6 + 12 unequal charges on the sphere S³ with the Coulomb repulsion 1/r

18 classical particles lie on the unit sphere in ℝ⁴: 6 of kind A with charge q = 1 and 12 of kind B with charge q = 3. A pair at chord distance r has the energy qq′ times 1/r. Enclose the lowest total energy E₀.

Bounds are rounded outwards (lower ones down, upper ones up). Unless stated otherwise, gaps come from the printed bounds, and shares of the gap are rounded so that they add up.

With t = x·y = 1 − r²/2, two unit charges have f(t) = 1/(2 − 2t)^(1/2). The zonal polynomials of S³ are P₁ = t, P₂ = (4t² − 1)/3, P₃ = 2t³ − t, P₄ = (16t⁴ − 12t² + 1)/5, … By the addition theorem, Σ_ij z_i z_j P_k(t_ij) ≥ 0 for any weights z.

First take z = q. Then any h = Σ c_k P_k ≤ f with c₁, c₂, … ≥ 0 gives E₀ ≥ [1764c₀ − 114h(1)]/2, as Σq = 42 and Σq² = 114. That is the Delsarte–Yudin problem for M = 294/19 ≈ 15.474 equal particles. If their low multipoles vanished, a particle's partners would have Σ t^j = M⟨t^j⟩ − 1, with the uniform average ⟨t^j⟩, that is −1, 2.8684, −1, 0.9342, −1, … The best h of degree m touches f at the nodes t of their Gauss or Radau rule, with weights w, and proves 57 Σ w f. The table uses the unrounded t and w.
m | t (w) | f(t) | lower bound
1 | −0.069 (14.47) | 0.6839 | 564.1
2 | −1 (2.64), 0.139 (11.83) | 0.5000, 0.7619 | 589.1
3 | −0.589 (6.03), 0.303 (8.44) | 0.5609, 0.8468 | 600.29
4 | −1 (0.4), −0.521 (6.06), 0.320 (8.01) | 0.5000, 0.5733, 0.8572 | 600.98

A single h touches f at the same t for all pairs, whatever their charges. Instead give pairs of the kinds a and b their own h_ab = c_ab + Σ G_k[a, b] P_k ≤ f. If the matrices G_k are positive semidefinite, each multipole term T_k = ½ Σ_ij q_i q_j G_k[a_i, a_j] P_k(t_ij) is nonnegative, and E is a constant plus Σ_pairs qq′(f − h_ab) + Σ T_k. A certificate of degree 4, checked in interval arithmetic, is
h_AA = 0.802999 + 0.5466 P₁ + 0.38604 P₂ + 0.25349 P₃ + 0.11105 P₄
h_AB = 0.797849 + 0.50231 P₁ + 0.31467 P₂ + 0.15992 P₃ + 0.04971 P₄
h_BB = 0.786479 + 0.46161 P₁ + 0.2565 P₂ + 0.10363 P₃ + 0.02226 P₄
The G_k pass an exact positivity test, with determinants 6.9×10⁻⁷, 2.1×10⁻⁶, 0.00069, 8.9×10⁻⁷. The constant is qq′c_ab for each pair, less ½q² Σ_k G_k[a, a] for each particle:
E₀ ≥ 15 × 0.802999 + 216 × 0.797849 + 594 × 0.786479 − 3 × 1.29718 − 54 × 0.844 = 602.081355.

Semidefinite programs give the best certificates. The middle columns are the dual optimum's nearest shell with at least 0.05 partners, as t (partners), and are uncertified.
degree | A around A | A around B | B around B | lower bound | seconds
1 | 0.017 (5) | −0.032 (6) | −0.085 (11) | 564.3 | 0.05
2 | 0.275 (4.87) | 0.197 (4.68) | 0.112 (9.12) | 589.4 | 0.07
4 | 0.627 (2.74) | 0.446 (2.6) | 0.258 (6.79) | 602.092 | 0.1
5 | 0.626 (2.22) | 0.45 (2.7) | 0.258 (6.72) | 602.140 | 0.1
9 | 0.617 (1.5) | 0.455 (2.85) | 0.263 (6.5) | 602.238 | 0.3
16 | 0.617 (1.5) | 0.455 (2.85) | 0.263 (6.5) | 602.238 | 0.5

The best of 800 numerical descents has its nearest pairs in these ranges (up to four in a row).
pairs | t (partners) | energy of all such pairs
A around A | 0.56 (0.33), 0.01 (1.33), −0.1 (2.67), −0.97 (0.67) | 10.310
A around B | 0.59 (0.33), 0.51 (1.33), 0.43 to 0.34 (1.33), −0.35 to −0.43 (2) | 168.369
B around B | 0.31 to 0.21 (6), 0.05 (0.67), −0.3 (0.33), −0.46 (1.33) | 424.041
So 602.238 ≤ E₀ ≤ 602.720. Relative to the correlation energy (the 97.56 saved over random positions), the gap is 1.8% with a single h of degree 4, and with matrices 39% at degree 1, 14% at 2, 0.64% at 4, 0.59% at 5, 0.49% at 9 and 0.49% at 16.

From unrounded values, the last gap comes from f − h on AB pairs (40%), f − h on BB pairs (19%), T₅ (17%), T₄ (8%) and other terms, each no larger (16% in all). In the degree-16 certificate, the top eigenvectors of G₁, G₂, …, times the charges, weight a B 2.72, 2.34, 1.81, 1.08, 0.15, −0.78 times as much as an A, against the charge ratio 3.